Ground-state bootstrap of coupled anharmonic modes

On the whole of ℝ², with ħ = 1, H = ½(p_x² + p_y²) + V and
  V = 2x² + x⁴ + 0.5y² + 0.25y⁴ − 0.5x²y + 0.1xy².
Bound the ground energy E₀ on both sides.

Bounds, including derived ones, are rounded outwards (lower ones down, upper ones up). Widths, growth factors and percentages come from the printed numbers, and keep two significant digits.

The partial derivatives of V are
  V_x = 4x³ − xy + 0.1y² + 4x
  V_y = y³ − 0.5x² + 0.2xy + y
Stationarity, ⟨[H, O]⟩ = 0, gives
  O = xp_x: ⟨p_x²⟩ = 4⟨x⁴⟩ − ⟨x²y⟩ + 0.1⟨xy²⟩ + 4⟨x²⟩
  O = yp_y: ⟨p_y²⟩ = ⟨y⁴⟩ − 0.5⟨x²y⟩ + 0.2⟨xy²⟩ + ⟨y²⟩
  O = p_x: 4⟨x³⟩ − ⟨xy⟩ + 0.1⟨y²⟩ + 4⟨x⟩ = 0
  O = p_y: ⟨y³⟩ − 0.5⟨x²⟩ + 0.2⟨xy⟩ + ⟨y⟩ = 0
So E₀ = ⟨ε⟩, with ε = 3x⁴ + 0.75y⁴ − 1.25x²y + 0.25xy² + 4x² + y².

Every state has ⟨O†O⟩ ≥ 0, and the ground state also has ⟨O†[H, O]⟩ ≥ 0, as O cannot lower its energy. For O = ∂_x + W, with a polynomial W, these are ⟨P⟩ ≥ 0 and ⟨N⟩ ≥ 0, where
  P = xV_x + W² − W_x, N = ½V_xx − 2WV_x + 0.5|∇W|², and likewise in the other variables.

From below:
  O = ∂_x + 2.2x: P₁ = 4x⁴ − x²y + 0.1xy² + 8.84x² − 2.2
  O = ∂_y + 1.2y − 0.4x²: P₂ = 0.16x⁴ + y⁴ − 1.46x²y + 0.2xy² + 2.44y² − 1.2
  ε − 0.5P₁ − 0.5P₂ = 0.92x⁴ + 0.25y⁴ − 0.02x²y + 0.1xy² − 0.42x² − 0.22y² + 1.7
This equals 1.57 + vᵀGv, where the positive pivots of G's Gaussian elimination show that it is a sum of squares:
  v = (y², xy, x², x, 1), G = [0.25, 0, −0.01, 0.05, −0.11; 0, 0.02, 0, −0.01, 0; −0.01, 0, 0.92, 0, −0.24; 0.05, −0.01, 0, 0.06, 0; −0.11, 0, −0.24, 0, 0.13], pivots ≈ 0.25, 0.020, 0.92, 0.045, 0.0054
Hence E₀ ≥ 1.57.

From above:
  O = ∂_x + 2.7x: N₃ = −21.6x⁴ + 5.4x²y − 0.54xy² − 15.6x² − 0.5y + 5.645
  O = ∂_y + 1.6y: N₄ = −3.2y⁴ + 1.6x²y − 0.64xy² − 1.7y² + 0.1x + 1.78
  −ε − 0.21N₃ − 0.36N₄ + 0.01V_y = 1.536x⁴ + 0.402y⁴ − 0.46x²y + 0.0938xy² + 0.01y³ − 0.729x² + 0.002xy − 0.388y² − 0.036x + 0.115y − 1.82625
This equals −2.05 + vᵀGv:
  v = (y², x², y, x, 1), G = [0.402, 0, 0.005, 0.0469, −0.214; 0, 1.536, −0.23, 0, −0.378; 0.005, −0.23, 0.04, 0.001, 0.0575; 0.0469, 0, 0.001, 0.027, −0.018; −0.214, −0.378, 0.0575, −0.018, 0.22375], pivots ≈ 0.40, 1.5, 0.0055, 0.021, 0.012
Hence E₀ ≤ 2.05.

Give weight 1 to x and y and weight 2 to each momentum. Both conditions, for all O up to a total weight, and stationarity, for products of two such O, form a semidefinite program in the moments. Its least and greatest ⟨H⟩ bound E₀, and its duals are checked exactly. The width between the bounds is relative to the zero-point energy, E₀ − min V ≈ 1.76.

constraints | free moments | lower | upper | width | seconds
⟨V⟩ with position moments only | 14 | −0.0001 | none | — | 0.009
weight 2, without ⟨O†[H, O]⟩ ≥ 0 | 11 | 1.60 | none | — | 0.02
weight 2 (8 operators) | 17 | 1.60 | 2.01 | 0.23 | 0.02
weight 3 (16 operators) | 35 | 1.75850 | 1.7683 | 0.0056 | 0.06
weight 4 (30 operators) | 52 | 1.7591267 | 1.759198 | 4.1×10⁻⁵ | 0.3
weight 5 (50 operators) | 85 | 1.75912852 | 1.75912856 | 2.3×10⁻⁸ | 2

Trial states give E₀ ≤ 1.7602 (Hartree product) and E₀ ≤ 1.75912853 (44 oscillator states a variable). The bootstrap's upper bound passes the first at weight 4.

With constraints left out at weight 4, each bound's distance from the opposite end of the best interval, [1.75912852, 1.75912853], grows by the factor in brackets:

restriction | lower | upper
momenta appear in no product | 1.7564 (×1500) | 2.00 (×3500)
no product of two momenta | 1.759115 (×7.4) | 1.759204 (×1.1)
⟨O†[H, O]⟩ ≥ 0 only to weight 3, stationarity kept | 1.75855 (×320) | 1.7683 (×130)
⟨O†O⟩ only to weight 3 | 1.75861 (×280) | 1.7609 (×25)
no O of weight 4 acts on x | 1.75888 (×140) | 1.7635 (×63)

The same constraints bound other means. The further columns are uncertified.

mean of | certified at weight 4 | a loose optimum at weight 2, without ⟨O†[H, O]⟩ ≥ 0 | Hartree product state
x | [−0.005862, −0.005841] | −0.0065 | −0.0058
y | [0.05067, 0.05075] | 0.050 | 0.051
x² | [0.20090, 0.20095] | 0.23 | 0.20
y² | [0.35747, 0.35766] | 0.42 | 0.36
xy | [−0.000995, −0.000971] | −0.0012 | −0.00029
x⁴ | [0.11544, 0.11551] | 0.052 | 0.11
p_x² | [1.25102, 1.25113] | 1.10 | 1.25

The covariance of x and y is in [−0.000700, −0.000673], so they are anticorrelated. The variance of y is at least 0.354, so the dipole sum rule makes its polarizability at least 4 × 0.354² ≥ 0.501. A Gaussian with variances 0.2 and 0.35, centred at (−0.01, 0.05), gives E₀ ≤ 1.76655, above the best upper bound by 0.42% of the zero-point energy.